Band minimum with Rashba spin–orbit coupling, in a rectangular lattice with plane group p2gg

A spin-½ particle in the infinite plane has H = p² + p₁σy − p₂σx + V, where p₁ and p₂ are the components of −i∇ along ∇x and across it (on the side of ∇y), and

V = 1.5 C₁ + C₂ − 1.5 C₃
C₁ = cos x cos y
C₂ = cos 2x
C₃ = sin x sin 2y

The coordinates are the phases bᵢ·r of the cell's reciprocal basis, so ∇² = ∂x² + 1.5∂y², with energies in units of ħ²b₁²/2m. Reciprocal vectors G = (h, j) have integer entries, and |G|² = h² + 1.5j². Bound its least energy E₁ over all Bloch vectors.

Bounds are rounded outwards (lower ones down, upper ones up), and squared distances are rounded up. Percentages come from the printed numbers.

Term by term V ≥ −(1.5×1 + 1×1 + 1.5×1) = −4, and subdividing the cell proves V ≥ v = −2.61. First bound E₀, the least energy of p² + V, whose eigenfunction is positive and so fully symmetric.

function | t = p² | mean square
f₁ = 1 | 0 | 1
f₂ = cos x cos y | 2.5 | 1/4
f₃ = cos 2x | 4 | 1/2
f₄ = sin 2x sin y | 5.5 | 1/4
f₅ = cos 2y | 6 | 1/2
f₆ = sin x sin 2y | 7 | 1/4
f₇ = cos 2x cos 2y | 10 | 1/4
f₈ = cos 3x cos y | 10.5 | 1/4
f₉ = sin 2x sin 3y | 17.5 | 1/4

C₁f₁ = f₂
C₂f₁ = f₃
C₃f₁ = f₆
Vf₁ = 1.5 f₂ + f₃ − 1.5 f₆
C₁f₂ = (1/4) f₁ + (1/4) f₃ + (1/4) f₅ + (1/4) f₇
C₂f₂ = (1/2) f₂ + (1/2) f₈
C₃f₂ = (1/4) f₄ + (1/4) f₉
Vf₂ = 0.375 f₁ + 0.5 f₂ + 0.375 f₃ − 0.375 f₄ + 0.375 f₅ + 0.375 f₇ + 0.5 f₈ − 0.375 f₉

Orthogonal to f₁ and f₂, p² + V ≥ t + v ≥ 4 − 2.61 = 1.39. So E = −0.479 is a lower bound if the Schur complement of p² + V − E on f₁ and f₂ is nonnegative. Each other function lowers that by at most the product of its couplings over t + v − E, which leaves [[a, b], [b, c]], with
a = 0.479 − 0.5/1.869 − 0.5625/4.869 ≥ 0.0959
c = 0.86975 − 0.0703125/1.869 − (9/256)/3.369 − 0.0703125/3.869 − (9/256)/7.869 − 0.0625/8.369 − (9/256)/15.369 ≥ 0.7892
|b| = |0.375 − 0.1875/1.869| ≤ 0.2747
As a > 0 and ac ≥ b², E₀ ≥ −0.479. From above, f₁ + u f₂ has energy (0.75 u + 0.75 u²)/(1 + 0.25 u²), and u = −0.47 gives E₀ ≤ −0.177. More functions give −0.3591 ≤ E₀ ≤ −0.3590.

Without V the least energy is min [p² − |p|] = −0.25, so E₁ ≥ −2.860. Multiplying the minimizing spinor plane wave by that eigenfunction gives E₁ ≤ E₀ − 0.25 ≤ −0.609. Completing squares, H = (p₁ + 0.5σy)² + (p₂ − 0.5σx)² − 0.5 + V. A gauge field, even a matrix one, can't bring the kinetic energy below that of the spinor's modulus, so this diamagnetic inequality gives E₁ ≥ E₀ − 0.5 ≥ −0.860. Or give a share s of p² to the spin terms and the rest to V, and add the two parts' least energies. These rows include the best of s = 0.1, 0.2, …, 0.9:

s | spin part ≥ | lattice part ≥ | E₁ ≥
0.3 | −0.834 | −0.479 | −1.313
0.5 | −0.500 | −0.619 | −1.119
0.7 | −0.358 | −0.880 | −1.238

V's symmetries, with the spin turned to match, and time reversal leave 1/4 of the zone, a quadrilateral with corners Γ = (0, 0), X = (1/2, 0), Y = (0, 1/2) and S = (1/2, 1/2). Keep 230 spinor waves, and use H ≥ p² − |p| − 2.61 on the rest, with |p| ≥ |G| − max |k|, in a Schur complement at energy 0.7, to get a lower matrix. Cut the domain into cells, and let μ be the lower matrix's least eigenvalue at k, which is at most the lowest band there. For any point c, μ − |k − c|² is concave in k, so its least value at the corners bounds the whole cell. With rounded entries, eight triangles give E₁ ≥ −0.698:

corners | μ there | c | squared distance to c | least difference
Γ, (0, 1/4), (1/4, 1/4) | −0.499, −0.627, −0.641 | (0.15, 0.25) | 0.117, 0.023, 0.010 | −0.651
Γ, X, (1/4, 1/4) | −0.499, −0.652, −0.641 | (0.38, 0.12) | 0.166, 0.036, 0.043 | −0.688
(0, 1/4), Y, (1/4, 1/4) | −0.627, −0.670, −0.641 | (0.1, 0.4) | 0.044, 0.025, 0.057 | −0.698
(1/8, 3/8), Y, (1/4, 1/2) | −0.662, −0.670, −0.650 | (0.08, 0.47) | 0.016, 0.008, 0.031 | −0.681
(1/4, 1/4), (1/8, 3/8), (1/4, 1/2) | −0.641, −0.662, −0.650 | (0.22, 0.39) | 0.031, 0.010, 0.020 | −0.672
(1/4, 1/4), (1/4, 1/2), S | −0.641, −0.650, −0.582 | (0.25, 0.39) | 0.030, 0.019, 0.081 | −0.671
(1/4, 1/4), X, (1/2, 1/4) | −0.641, −0.652, −0.648 | (0.39, 0.12) | 0.045, 0.034, 0.038 | −0.686
(1/4, 1/4), (1/2, 1/4), S | −0.641, −0.648, −0.582 | (0.39, 0.29) | 0.022, 0.015, 0.079 | −0.663

Ritz's value at about (0.008, 0.461), found by the bisection below, gives E₁ ≤ −0.671126. The slack is the distance to the best upper bound, as a share of E₀ − E₁ ≈ 0.312. Now bisect the worst cell repeatedly, each half keeping its parent's bound if that is better. Here the corner values and distances aren't rounded.

method | E₁ ≥ | slack | time
diamagnetic | −0.860 | 61% | –
sharing, s = 0.5 | −1.119 | 144% | –
two triangles | −0.724 | 17% | 0.1 s
eight triangles | −0.696 | 8.0% | 0.6 s
30 triangles | −0.671213 | 0.028% | 2.0 s

So −0.671213 ≤ E₁ ≤ −0.671126. At Γ the band is at least −0.499, so the minimum isn't there. The spin terms gain between 1.24 and 1.25 times what they do without V. At other couplings:

spin–orbit terms times | E₀ − E₁ | without V | a near-best k
0.5 | [0.073, 0.074] | 0.063 | (0, 0.21)
1 | [0.312, 0.313] | 0.250 | (0.01, 0.46)
1.5 | [0.760, 0.761] | 0.563 | (0, 0.31)